A one-dimensional complex A₂B₂C with contact forces

The real line holds two bosons A of mass 2 and charge −1, two bosons B of mass 3 and charge −1 and one particle C of mass 1 and charge 4. H = Σpᵢ²/2mᵢ + Σgᵢⱼδ(xᵢ − xⱼ) over ten pairs (ħ = 1), with the charges' products g(AA) = 1, g(AB) = 1, g(AC) = −4, g(BB) = 1 and g(BC) = −4. Is A₂B₂C stable, and where is the bottom E of its spectrum?

Decimal bounds are rounded outwards (lower ones down, upper ones up). Percentages come from the printed bounds.

A pair of reduced mass μ has the cusp exp(−κ|x|), with κ = −μg: κ(AA) = −1 × 1 = −1, κ(AB) = −1 × 6/5 = −6/5, κ(AC) = 4 × 2/3 = 8/3, κ(BB) = −1 × 3/2 = −3/2 and κ(BC) = 4 × 3/4 = 3. So AC is bound at −½ × 8/3 × 4 = −16/3 and BC is bound at −½ × 3 × 4 = −6.

Hall–Post: the internal kinetic energy is the sum of the pairs' relative ones with weights (mᵢ + mⱼ)/11, and each weight divides that pair's energy. Dropping the AA, AB and BB repulsion leaves E ≥ −2 × (16/3)/(3/11) − 2 × 6/(4/11) = −649/9 ≥ −72.1112.

Barta: E is at least the least Hψ/ψ of any positive ψ. The product ψ of the ten cusps cancels every δ, and decays in each gap at the rate a = Σκ of the pairs spanning it. With vᵢ = −∂ᵢ ln ψ/mᵢ, the 16 orderings up to reflection have
ordering | a | v | Hψ/ψ = −Σ½mv²
AABBC | −11/15, 8/15, 133/30, 34/3 | 11/30, −19/30, −13/10, −23/10, 34/3 | −13541/180
AABCB | −11/15, 8/15, 133/30, −9/10 | 11/30, −19/30, −13/10, 16/3, −3/10 | −3137/180
AACBB | −11/15, 8/15, 6/5, −9/10 | 11/30, −19/30, −2/3, 7/10, −3/10 | −293/180
ABABC | −11/15, 23/30, 133/30, 34/3 | 11/30, −1/2, −11/6, −23/10, 34/3 | −2737/36
ABACB | −11/15, 23/30, 133/30, −9/10 | 11/30, −1/2, −11/6, 16/3, −3/10 | −3281/180
ABBAC | −11/15, 23/30, 79/15, 34/3 | 11/30, −1/2, −3/2, −91/30, 34/3 | −69577/900
ABBCA | −11/15, 23/30, 79/15, −11/15 | 11/30, −1/2, −3/2, 6, −11/30 | −19817/900
ABCAB | −11/15, 23/30, 23/30, −9/10 | 11/30, −1/2, 0, 5/6, −3/10 | −241/180
ABCBA | −11/15, 23/30, 23/30, −11/15 | 11/30, −1/2, 0, 1/2, −11/30 | −917/900
ACABB | −11/15, 79/15, 6/5, −9/10 | 11/30, −6, 61/30, 7/10, −3/10 | −833/36
ACBAB | −11/15, 79/15, 23/30, −9/10 | 11/30, −6, 3/2, 5/6, −3/10 | −4021/180
BAABC | −9/10, 23/30, 133/30, 34/3 | 3/10, −5/6, −11/6, −23/10, 34/3 | −68713/900
BAACB | −9/10, 23/30, 133/30, −9/10 | 3/10, −5/6, −11/6, 16/3, −3/10 | −16693/900
BABAC | −9/10, 23/30, 79/15, 34/3 | 3/10, −5/6, −3/2, −91/30, 34/3 | −13973/180
BACAB | −9/10, 23/30, 23/30, −9/10 | 3/10, −5/6, 0, 5/6, −3/10 | −1493/900
BBAAC | −9/10, 6/5, 79/15, 34/3 | 3/10, −7/10, −61/30, −91/30, 34/3 | −14117/180
The least value, in BBAAC, proves E ≥ −14117/180 ≥ −78.4278. The rate between B and A₂BC is −9/10, so ψ is not normalizable and is no trial state.

The v need not be a gradient. Squaring ∂ᵢ + mᵢvᵢ proves E ≥ −max Σ½mv² whenever the separation speeds of two neighbours, before and after their exchange, add up to at least −2g: −2 for AA, −2 for AB, 8 for AC, −2 for BB and 8 for BC. The optimum rounds to this, with v reversed and negated in mirror images.
ordering | v | Σ½mv²
AABBC | 0, 0, −0.56, −1.56, 6.33 | 24.15525
AABCB | −0.64, −1.64, −2.07, 2.62, 2.73 | 24.1381
AACBB | −1.99, −2.99, −0.98, 2.33, 1.33 | 24.1771
ABABC | 0, 0, −1.05, −1.41, 6.34 | 24.18245
ABACB | −0.51, −1.25, −2.82, 2.41, 2.66 | 24.0737
ABBAC | 0, 0, −0.57, −2.21, 6.13 | 24.1599
ABBCA | −0.3, −1.04, −2.04, 3.51, 3.17 | 24.16375
ABCAB | −1.72, −2.44, 0.13, 2.9, 1.61 | 24.1954
ABCBA | −1.74, −2.45, 0, 2.45, 1.74 | 24.0627
ACABB | −3.06, −3.25, 2.74, 1.14, 0.14 | 24.13125
ACBAB | −3.15, −3.48, 1.95, 1.55, 0.29 | 24.2101
BAABC | 0, −0.03, −1.03, −1.4, 6.35 | 24.16305
BAACB | −0.47, −1.73, −2.73, 2.4, 2.65 | 24.1909
BABAC | 0, 0, −0.58, −2.21, 6.12 | 24.1159
BACAB | −1.59, −2.87, 0, 2.87, 1.59 | 24.0581
BBAAC | 0, 0, −1.04, −2.04, 6.15 | 24.15445
In ABBAC, for instance, AB has 0 + 0 = 0 with BABAC, BB has 2 × (−0.57) = −1.14, BA has −1.64 − 0.36 = −2 with ABABC and AC has 8.34 − 0.34 = 8 with ABBCA. Hence E ≥ −24.2101.

For an upper bound, let the rate in a gap depend freely on the two groups that it separates: a = 2.5 for A–AB₂C, 3.2 for B–A₂BC, 8 for C–A₂B₂, 5 for A₂–B₂C, 5.5 for AB–ABC, 7.2 for AC–AB₂, 5.8 for B₂–A₂C and 7.1 for BC–A₂B.
ordering | probability | v | Σ½mv² | contacts Σga
AABBC | 0.0361 | −1.25, −1.25, −0.7, −0.3, 8 | 36.00 | 2.5 + 5 + 7.1 − 32 = −17.4
AABCB | 0.0903 | −1.25, −1.25, −0.7, 3.9, 16/15 | 13.17 | 2.5 + 5 − 28.4 − 12.8 = −33.7
AACBB | 0.1106 | −1.25, −1.25, −0.8, 13/15, 16/15 | 6.278 | 2.5 − 20 − 23.2 + 3.2 = −37.5
ABABC | 0.0328 | −1.25, −1, −0.8, −0.3, 8 | 35.84 | 2.5 + 5.5 + 7.1 − 32 = −16.9
ABACB | 0.0821 | −1.25, −1, −0.8, 3.9, 16/15 | 13.01 | 2.5 + 5.5 − 28.4 − 12.8 = −33.2
ABBAC | 0.0324 | −1.25, −1, −17/30, −0.4, 8 | 35.70 | 2.5 + 5.5 + 7.2 − 32 = −16.8
ABBCA | 0.1036 | −1.25, −1, −17/30, 4.7, 1.25 | 16.15 | 2.5 + 5.5 − 28.8 − 10 = −30.8
ABCAB | 0.1060 | −1.25, −1, 0, 1.15, 16/15 | 6.092 | 2.5 − 22 − 22 + 3.2 = −38.3
ABCBA | 0.0678 | −1.25, −1, 0, 1, 1.25 | 6.125 | 2.5 − 22 − 22 + 2.5 = −39
ACABB | 0.0768 | −1.25, −4.7, 0.7, 13/15, 16/15 | 15.93 | −10 − 28.8 + 5.8 + 3.2 = −29.8
ACBAB | 0.0810 | −1.25, −4.7, 17/30, 1.15, 16/15 | 16.12 | −10 − 28.8 + 5.5 + 3.2 = −30.1
BAABC | 0.0257 | −16/15, −1.15, −0.8, −0.3, 8 | 35.80 | 3.2 + 5.5 + 7.1 − 32 = −16.2
BAACB | 0.0641 | −16/15, −1.15, −0.8, 3.9, 16/15 | 12.98 | 3.2 + 5.5 − 28.4 − 12.8 = −32.5
BABAC | 0.0253 | −16/15, −1.15, −17/30, −0.4, 8 | 35.67 | 3.2 + 5.5 + 7.2 − 32 = −16.1
BACAB | 0.0414 | −16/15, −1.15, 0, 1.15, 16/15 | 6.058 | 3.2 − 22 − 22 + 3.2 = −37.6
BBAAC | 0.0240 | −16/15, −13/15, −0.7, −0.4, 8 | 35.48 | 3.2 + 5.8 + 7.2 − 32 = −15.8
The unrounded entries give E ≤ −15.5030, and sums of 3, 8 and 24 such functions, with identical particles told apart and then symmetrized, give −16.3332, −16.9643 and −17.2540 (2.6 s).

Against E ≤ −17.2540, relative gaps are 318% for Hall–Post, 355% for Barta and 40% for the unrounded v, whose bound is −24.1517 (30 ms). Dropping the AA repulsion lowers that to −25.090. Dropping the AB repulsion lowers that to −28.537. Dropping the BB repulsion lowers that to −25.258.

The same bound on the fragments gives thresholds of at least −19.0865 for A + AB₂C, at least −17.7856 for B + A₂BC, at least −13.2426 for A₂ + B₂C, at least −12.0959 for AB + ABC, at least −11.0896 for B₂ + A₂C, −6 for BC + A₂B, −16/3 for AC + AB₂ and 0 for C + A₂B₂. The upper bound is not below the value for A + AB₂C, so stability is left open.